Three-spin clusters in a Heisenberg magnet on a star with three arms

Site i has spin sᵢ and spin vector Sᵢ (ħ = 1). Enclose the lowest eigenvalue E₀ of
  (a) H = S₁·S₂ + S₁·S₃ + S₁·S₄, with all spins 1/2
  (b) H = 3S₁·S₂ + 2S₁·S₃ + 3S₁·S₄, with all spins 1/2
  (c) H = S₁·S₂ + 2S₁·S₃ + S₁·S₄, with all spins 1/2

Bounds are rounded outwards (lower ones down, upper ones up). Percentages come from the rounded numbers as printed.

(a) Giving each term its own lowest eigenvalue, E₀ ≥ −9/4. On the doublets of three spins ½, the swaps 2Sᵢ·Sⱼ + ½ act as reflections in mirrors 60° apart. So a cluster with couplings u, v, w has the levels −(u + v + w)/4 ± R/2, with R² = u² + v² + w² − uv − uw − vw, and a quartet at (u + v + w)/4. Split H into these parts:
  (1/2)S₁·S₂ + (1/2)S₁·S₃ has R² = 1/4 + 1/4 − 1/4 = 1/4, minimum −1/2
  (1/2)S₁·S₂ + (1/2)S₁·S₄ has R² = 1/4, minimum −1/2
  (1/2)S₁·S₃ + (1/2)S₁·S₄ has R² = 1/4, minimum −1/2
The shared terms add up: 1/2 + 1/2 = 1 for S₁·S₂, S₁·S₃, S₁·S₄. So E₀ ≥ −3/2 = −1.5.

For an upper bound, take the state with
  S₂ + S₃ + S₄ (spin 3/2) and S₁ coupled to spin 1 up, with scalar product −5/4 and ⟨S₁ᶻ⟩ = −1/4, ⟨S₂ᶻ⟩ = ⟨S₃ᶻ⟩ = ⟨S₄ᶻ⟩ = 5/12
In a group of sites at its largest spin p, Sᵢ acts as sᵢ/p times the group's spin, and an inner bond gives sᵢsⱼ. The moments follow from a rule: if spins p and q are coupled to total spin S with Sᶻ = S, the first has the mean z component [S(S+1) + p(p+1) − q(q+1)]/(2S + 2). This gives ⟨H⟩ = −5/12 − 5/12 − 5/12 = −5/4 = −1.25.

Hence −1.5 ≤ E₀ ≤ −1.25, a gap of 20% of the trial energy's depth below the spectrum's mean (at 0). Numerically (uncertified) E₀ ≈ −1.2500, so the lower bound has all of the slack.

(b) Term by term, E₀ ≥ −6. Split H into these parts:
  S₁·S₂ + S₁·S₃ has R² = 1 + 1 − 1 = 1, minimum −1
  2S₁·S₂ + 2S₁·S₄ has R² = 4 + 4 − 4 = 4, minimum −2
  S₁·S₃ + S₁·S₄ has R² = 1, minimum −1
Here 1 + 2 = 3 for S₁·S₂; 1 + 1 = 2 for S₁·S₃; 2 + 1 = 3 for S₁·S₄. So E₀ ≥ −4.

For an upper bound, take the state with
  S₂ + S₃ + S₄ (spin 3/2) and S₁ coupled to spin 1 up, with scalar product −5/4 and ⟨S₁ᶻ⟩ = −1/4, ⟨S₂ᶻ⟩ = ⟨S₃ᶻ⟩ = ⟨S₄ᶻ⟩ = 5/12
This gives ⟨H⟩ = 3·(−5/12) + 2·(−5/12) + 3·(−5/12) = −10/3 ≤ −3.3333.

Hence −4 ≤ E₀ ≤ −3.3333, a gap of 20% of the trial energy's depth below the spectrum's mean (at 0). Numerically E₀ ≈ −3.3860, so the lower bound has 92% of the slack.

(c) Term by term, E₀ ≥ −3. Split H into these parts:
  S₁·S₂ + S₁·S₃ has R² = 1, minimum −1
  S₁·S₃ + S₁·S₄ has R² = 1, minimum −1
Here 1 + 1 = 2 for S₁·S₃. So E₀ ≥ −2.

For an upper bound, take the state with
  S₂ + S₃ + S₄ (spin 3/2) and S₁ coupled to spin 1 up, with scalar product −5/4 and ⟨S₁ᶻ⟩ = −1/4, ⟨S₂ᶻ⟩ = ⟨S₃ᶻ⟩ = ⟨S₄ᶻ⟩ = 5/12
This gives ⟨H⟩ = −5/12 + 2·(−5/12) − 5/12 = −5/3 ≤ −1.6666.

Hence −2 ≤ E₀ ≤ −1.6666, a gap of 20% of the trial energy's depth below the spectrum's mean (at 0). Numerically E₀ ≈ −1.7808, so the lower bound has 66% of the slack.